Which solvable potential comes closest to an ion with a frozen exponential core?

In the continuum in three dimensions, H = −½∇² + V(r) in atomic units, with V(r) = −3/r − 2(1/r + 3)e^(−6r). With n radial nodes, bound the levels (n = 1, ℓ = 2), (n = 0, ℓ = 4), (n = 3, ℓ = 0) and (n = 0, ℓ = 6) by pointwise comparison with solvable potentials. Errors, in brackets, are relative to the binding energy.

Bounds are rounded outwards (lower ones down, upper ones up). Errors and the gap come from the printed numbers; errors marked "under" are worst cases, rounded up.

Let U be V plus the centrifugal term. If U − W ≥ c everywhere, min–max puts each level above c plus W's level, and U − W ≤ c puts it below. Each c is proved in interval arithmetic, for rounded parameters. Only some of the forms tried are listed. On each side the last is the best, leaving aside any that barely improves on a simpler one. Errors are measured from the middle of the node count's interval.

For n = 1, ℓ = 2, U = −3/r − 2(1/r + 3)e^(−6r) + 3/r², and a validated node count gives −0.281559 < E < −0.281558.
- The Kratzer form, W = ½[s(s − 1)/r² − b/r], has the level ½[−b²/(2n + 2s)²]. With s = 2.91 and b = 5.83: W = 2.77905/r² − 2.915/r and U − W ≥ −0.00818, tightest at r ≈ 5.2. Adding ½[−(5.83/7.82)²] ≈ −0.27790 gives E ≥ −0.2861 (1.6%).
- The oscillator form, W = ½[s(s − 1)/r² + b²r²], has the level ½[b(4n + 2s + 1)]. With s = 3 and b = 0.0542: W = 3/r² + 0.00146882r² and U − W ≤ −0.4468, tightest at r ≈ 10. Adding ½[0.0542·11] ≈ 0.2981 gives E ≤ −0.148 (47%).
- Coulomb, with s = 3 and b = 6: W = 3/r² − 3/r and U − W ≤ 0, tightest at r = ∞. Adding ½[−(6/8)²] ≈ −0.281250 gives E ≤ −0.28125 (0.11%).
- From above, the search found no gain from moving s away from 3 in the Coulomb and oscillator forms.
The gap is 1.7%. This is how far the two best curves lie from U:
r | 1.5 | 3.5 | 7.2 | 9.5 | 12
probability inside r | 2% | 15% | 50% | 85% | 98%
Kratzer, below | 0.04881 | 0.00193 | 0.00064 | 0.00168 | 0.00263
Coulomb, above | 0.00091 | 5×10⁻⁹ | under 10⁻¹² | under 10⁻¹² | under 10⁻¹²

For n = 0, ℓ = 4, U = −3/r − 2(1/r + 3)e^(−6r) + 10/r², and a validated node count gives −0.180000021 < E < −0.180000020.
- Kratzer, with s = 4.95 and b = 5.89: W = 9.77625/r² − 2.945/r and U − W ≥ −0.00338, tightest at r ≈ 8.2. Adding ½[−(5.89/9.9)²] ≈ −0.176982 gives E ≥ −0.18037 (0.21%).
- Oscillator, with s = 5 and b = 0.0528: W = 10/r² + 0.00139392r² and U − W ≤ −0.4391, tightest at r ≈ 10. Adding ½[0.0528·11] ≈ 0.2904 gives E ≤ −0.148 (18%).
- Coulomb, with s = 5 and b = 6: W = 10/r² − 3/r and U − W ≤ 0, tightest at r = ∞. Adding ½[−(6/10)²] ≈ −0.1800000000 gives E ≤ −0.180000000 (0.000011%).

For n = 3, ℓ = 0, U = −3/r − 2(1/r + 3)e^(−6r), and a validated node count gives −0.3116 < E < −0.3115.
- Kratzer, with s = 0.64 and b = 6.83: W = −0.1152/r² − 3.415/r and U − W ≥ 0, tightest at r ≈ 0.16 and ∞. Adding ½[−(6.83/7.28)²] ≈ −0.4401 gives E ≥ −0.441 (42%).
- The Eckart form, W = ½[s(s − 1)α²/sinh²(αr) − bα coth(αr)], has the level ½[−b²/(2n + 2s)² − α²(n + s)²] if b > 2α(n + s)². With α = 0.13, s = 0.82 and b = 7.48: W = −0.00124722/sinh²(0.13r) − 0.4862 coth(0.13r) and U − W ≥ 0.246, tightest at r ≈ 6.4. Adding ½[−(7.48/7.64)² − 0.4966²] ≈ −0.6026 gives E ≥ −0.357 (15%).
- Coulomb, with s = 1 and b = 6: W = −3/r and U − W ≤ 0, tightest at r = ∞. Adding ½[−(6/8)²] ≈ −0.2813 gives E ≤ −0.281 (9.8%).

For n = 0, ℓ = 6, U = −3/r − 2(1/r + 3)e^(−6r) + 21/r², and a validated node count gives −0.0918367348 < E < −0.0918367346.
- Kratzer, with s = 6.96 and b = 5.94: W = 20.7408/r² − 2.97/r and U − W ≥ −0.0008681, tightest at r ≈ 17. Adding ½[−(5.94/13.92)²] ≈ −0.0910467 gives E ≥ −0.091915 (0.085%).
- Oscillator, with s = 7 and b = 0.0209: W = 21/r² + 0.000218405r² and U − W ≤ −0.23673, tightest at r ≈ 19. Adding ½[0.0209·15] ≈ 0.15675 gives E ≤ −0.0799 (13%).
- Coulomb, with s = 7 and b = 6: W = 21/r² − 3/r and U − W ≤ 0, tightest at r = ∞. Adding ½[−(6/14)²] ≈ −0.091836734694 gives E ≤ −0.09183673469 (under 2×10⁻⁷%).

By these comparisons, the step from (n = 3, ℓ = 0) up to (n = 1, ℓ = 2) is between −0.006 and 0.076, which leaves their order open.